Lowest energy at 10 flux quanta per cell in a square lattice with plane group p4gm

A spinless charge in the infinite plane has H = (−i∇ − A)² + V, with

V = −C₁ − 0.2 C₂
C₁ = cos x cos y
C₂ = sin 4x sin y − sin x sin 4y

Lengths are in units of a/2π and energies of (2πħ/a)²/2m, for a square of side a. Reciprocal vectors G = (h, j) have integer entries, and |G|² = h² + j². The field B = curl A is uniform, and B times the cell's area is 2π × 10. Bound the bottom E₀ of the spectrum.

Bounds are rounded outwards (lower ones down, upper ones up) unless marked ≈, and the factors exp(−X/2) and √(1 − exp(−X)) below are rounded up. Percentages come from the printed numbers.

The cell's area is 4π², so B ≈ 1.5915494, and without V the Landau levels are (2n + 1)B. Term by term V ≥ −(1×1 + 0.2×2) = −1.4, and subdividing the cell proves V ≥ v = −1.01. Hence E₀ ≥ B + v ≥ 0.581. By the diamagnetic inequality, E₀ is also at least its value with no field, which plane waves put above −0.123. To mix the two, let K = (−i∇ − A)² ≥ B and write H = 0.9K + (0.1K + V). The bracket is at least the bottom of −0.1∇² + V, which plane waves put above −0.584. So E₀ ≥ 0.9B − 0.584 ≥ 0.848, better than either.

Let P project on the lowest Landau level. It turns a wave exp(iG·r) into exp(−X/2) times a unitary, with X = |G|²/2B. These are the waves of V and V²:

wave | G² | sum of coefficients' sizes ≤ | X | exp(−X/2) ≤
C₁ | 2 | 1 | 0.6283 | 0.731
C₂ | 17 | 2 | 5.34 | 0.070
C₃ = cos 2x + cos 2y | 4 | 2 | 1.257 | 0.534
C₄ = cos 2x cos 2y | 8 | 1 | 2.513 | 0.285
C₅ = sin 3x sin 2y − sin 2x sin 3y | 13 | 2 | 4.084 | 0.130
C₆ = cos 3x cos 3y | 18 | 1 | 5.65 | 0.060
C₇ = sin 5x sin 2y − sin 2x sin 5y | 29 | 2 | 9.11 | 0.011
C₈ = cos 5x cos 3y + cos 3x cos 5y | 34 | 2 | 10.7 | 0.005
C₉ = cos 5x cos 5y | 50 | 1 | 15.7 | 0.001
C₁₀ = cos 8x + cos 8y | 64 | 2 | 20.1 | 0.001
C₁₁ = cos 8x cos 2y + cos 2x cos 8y | 68 | 2 | 21.4 | 0.001

So ‖PVP‖ ≤ 1×0.731 + 0.4×0.07 = 0.759. Each wave leaks out of the level with amplitude √(1 − exp(−X)), so the squared coupling to higher levels is at most (1×0.684 + 0.4×0.998)² ≤ 1.174. It's also at most ‖PV²P‖, and
V² = 0.27 + 0.24 C₃ + 0.25 C₄ + 0.1 C₅ − 0.02 C₆ + 0.1 C₇ + 0.02 C₈ − 0.02 C₉ − 0.01 C₁₀ + 0.01 C₁₁
makes that at most 0.27 + 0.48×0.534 + 0.25×0.285 + 0.2×0.13 + 0.02×0.06 + 0.2×0.011 + 0.04×0.005 + 0.02×0.001 + 0.02×0.001 + 0.02×0.001 ≤ 0.628. The two blocks of H are at least B − 0.759 ≥ 0.8325 and 3B + v ≥ 3.7646. The 2×2 matrix with that diagonal and squared coupling 0.628 gives E₀ ≥ 0.632, which is no improvement. From above, the level's Gaussian state damps each wave by exp(−X). Centred at (0, 0)π, where C₁ ≈ 1.00 and C₂ ≈ 0, it gives E₀ ≤ 1.059.

The unitaries for (1, 0) and (0, 1) commute up to exp(±2πi × 1/10), so they reduce to 10×10 clock and shift matrices, times phases exp(iθ₁) and exp(iθ₂). Now let P keep N levels. At each θ, Ritz's method gives an upper bound. Any E < (2N + 1)B + v is a lower one if no eigenvalue falls below it on subtracting [PV²P − (PVP)²]/[(2N + 1)B + v − E] (Schur). The best state's energy is stationary in θ, so a grid of half-spacing δ misses it by at most ½Σ|V(G)|(|h| + |j|)²δ² ≈ 7.00δ², an allowance that the lower bounds include.

N | (2N + 1)B + v | E₀ ≥ | E₀ ≤ | width/(B − E₀) | allowance for θ | time
1 | 3.76 | 1.002 | 1.050 | 8.4% | 0.00024 | 1.6 s
2 | 6.95 | 1.0165 | 1.0229 | 1.1% | 2.6×10⁻⁵ | 2.4 s
4 | 13.31 | 1.01824 | 1.01919 | 0.17% | 2.6×10⁻⁵ | 5.2 s
8 | 26.05 | 1.01856 | 1.01871 | 0.026% | 2.6×10⁻⁵ | 21 s
14 | 45.14 | 1.018590 | 1.018617 | 0.0047% | 2.6×10⁻⁵ | 49 s

So 1.018590 ≤ E₀ ≤ 1.018617, and the lattice lowers the energy by between 0.572932 and 0.572960. The lowest level's upper bound alone finds 95% of the proved 0.572932. At other fields:

flux quanta | B | E₀ | B − E₀
0 | 0 | [−0.123, −0.122] | [0.122, 0.123]
5 | 0.7958 | [0.386, 0.388] | [0.407, 0.410]
10 | 1.5915494 | [1.018590, 1.018617] | [0.572932, 0.572960]
20 | 3.1831 | [2.441, 2.443] | [0.740, 0.743]